12 repelling beads joined by 14 springs

Classical beads a to l move in three dimensions. Each of the springs ab, bc, bg, bj, cd, de, ef, eh, el, fg, hi, hk, ij, jk has the energy r²/2, and each of the 66 pairs of beads adds 1/r, r being their distance. Springs can cross. Enclose the lowest energy E₀.

Bounds are rounded outwards (lower ones down, upper ones up), the best c down, and energies in other dimensions up. Unless stated otherwise, gaps come from the printed bounds.

For any w > 0, 1/r ≥ m(w) − wr²/2 with m = (3/2)w^(1/3), and equality at w = 1/r³. Giving each pair a weight w leaves Σ m(w) plus a quadratic form in the positions, with the matrix Ω = L − L(w), where L is the springs' graph Laplacian and L(w) that of the weights. So Ω ⪰ 0 proves E₀ ≥ Σ m(w).

Equal weights. The degrees are 1, 4, 2, 2, 4, 2, 2, 3, 2, 3, 2, 1, and det(λ − L) = λ(λ − 1)²(λ − 2)²(λ − 3)²(λ − 4)(λ² − 6λ + 3)². Its lowest nonzero root, 0.5505, must cover the eigenvalue 12w of L(w), so w = 0.04587 (rounded down) and E₀ ≥ 35.43.

Paths. There are 14, 22, 25, 4, 1 pairs at graph distances D = 1, 2, 3, 4, 5. Try w = c/D³. By Cauchy–Schwarz a pair's r² is at most D times the sum of r² along a shortest path, so it loads each spring there by c/D², shared equally among such paths. The loads, divided by c, are
bj eh: 1 + 5/4 + 9/9 + 1/16 = 3.3125
bc bg de ef: 1 + 4/4 + (11/2)/9 + 1/16 + (1/2)/25 = 2.6936
ab el: 1 + 3/4 + 4/9 + 2/16 + 1/25 = 2.3594
cd fg: 1 + 2/4 + (11/2)/9 + 1/16 + (1/2)/25 = 2.1936
hi hk ij jk: 1 + 2/4 + 4/9 + 1/16 = 2.0069
Loads up to 1 keep Ω ⪰ 0, so c ≈ 0.3019. The unrounded c gives m ≈ 1.0063, 0.5031, 0.3354, 0.2516, 0.2013 and E₀ ≥ 34.74. Testing Ω directly allows c = 0.4393, for 39.37.

Free weights. E is convex in the Gram matrix of the beads, so its minimum in 11 dimensions is easy to find, and its unrounded distances give the best w, here rounded down.
pairs | D | r | w | m | r in 3D
ab el | 1 | 1.354 | 0.402 | 1.10705 | 1.35
bc bg de ef | 1 | 1.471 | 0.314 | 1.01953 | 1.47
bj eh | 1 | 1.710 | 0.199 | 0.87574 | 1.71
cd fg | 1 | 1.333 | 0.422 | 1.12511 | 1.33
hi hk ij jk | 1 | 1.282 | 0.474 | 1.16955 | 1.28
ac ag dl fl | 2 | 2.401 | 0.0722 | 0.62460 | 2.40
aj hl | 2 | 2.630 | 0.0549 | 0.57010 | 2.63
bd bf ce eg | 2 | 2.451 | 0.0679 | 0.61195 | 2.45
bi bk ei ek | 2 | 2.746 | 0.0482 | 0.54589 | 2.75
cg df | 2 | 2.047 | 0.116 | 0.73155 | 2.03
cj dh fh gj | 2 | 2.562 | 0.0594 | 0.58527 | 2.57
hj | 2 | 1.794 | 0.173 | 0.83581 | 1.79
ik | 2 | 1.356 | 0.4 | 1.10521 | 1.34
ad af cl gl | 3 | 3.629 | 0.0209 | 0.41318 | 3.63
ai ak il kl | 3 | 3.768 | 0.0186 | 0.39743 | 3.77
be | 3 | 2.885 | 0.0416 | 0.51974 | 2.88
bh ej | 3 | 2.846 | 0.0433 | 0.52673 | 2.85
cf dg | 3 | 2.443 | 0.0686 | 0.61404 | 2.43
ch dj fj gh | 3 | 2.992 | 0.0373 | 0.50118 | 3.00
ci ck di dk fi fk gi gk | 3 | 3.266 | 0.0287 | 0.45925 | 3.07–3.48
ae bl | 4 | 4.228 | 0.0132 | 0.35450 | 4.23
ah jl | 4 | 4.110 | 0.0144 | 0.36493 | 4.11
al | 5 | 5.559 | 0.00582 | 0.26981 | 5.56
Ω has the diagonal 0.286, 2.441, 0.764, 0.764, 2.441, 0.764, 0.764, 1.374, 0.404, 1.374, 0.404, 0.286, and exact elimination finds only the positive pivots 0.286, 1.19, 0.506, 0.190, 0.572, 0.463, 0.006, 0.911, 0.006, 0.005, 0.001. So E₀ ≥ 42.418. Weights of 14 digits (0.01 s) give 42.440, and with the best of 150 descents in 3D,
42.440 ≤ E₀ ≤ 42.456.

Relative to the upper bound, the gap is 17% with equal weights, 18% with paths, 7.3% with the best c and 0.038% with free weights. The relaxed optimum spans 4 dimensions (numerically), with Σx² = 23.0, 15.8, 4.19, 0.920 along its principal axes. The trial has Σx² = 23.0, 15.9, 5.03. Of the gap, from unrounded values, 0.3% is the quadratic form Ω, and the tangents lose 99.7%, led by the rows of ci (97.5%) and ik (1.2%). The best energies found in 1D (63.140) and in 2D (44.008) obey the same bound.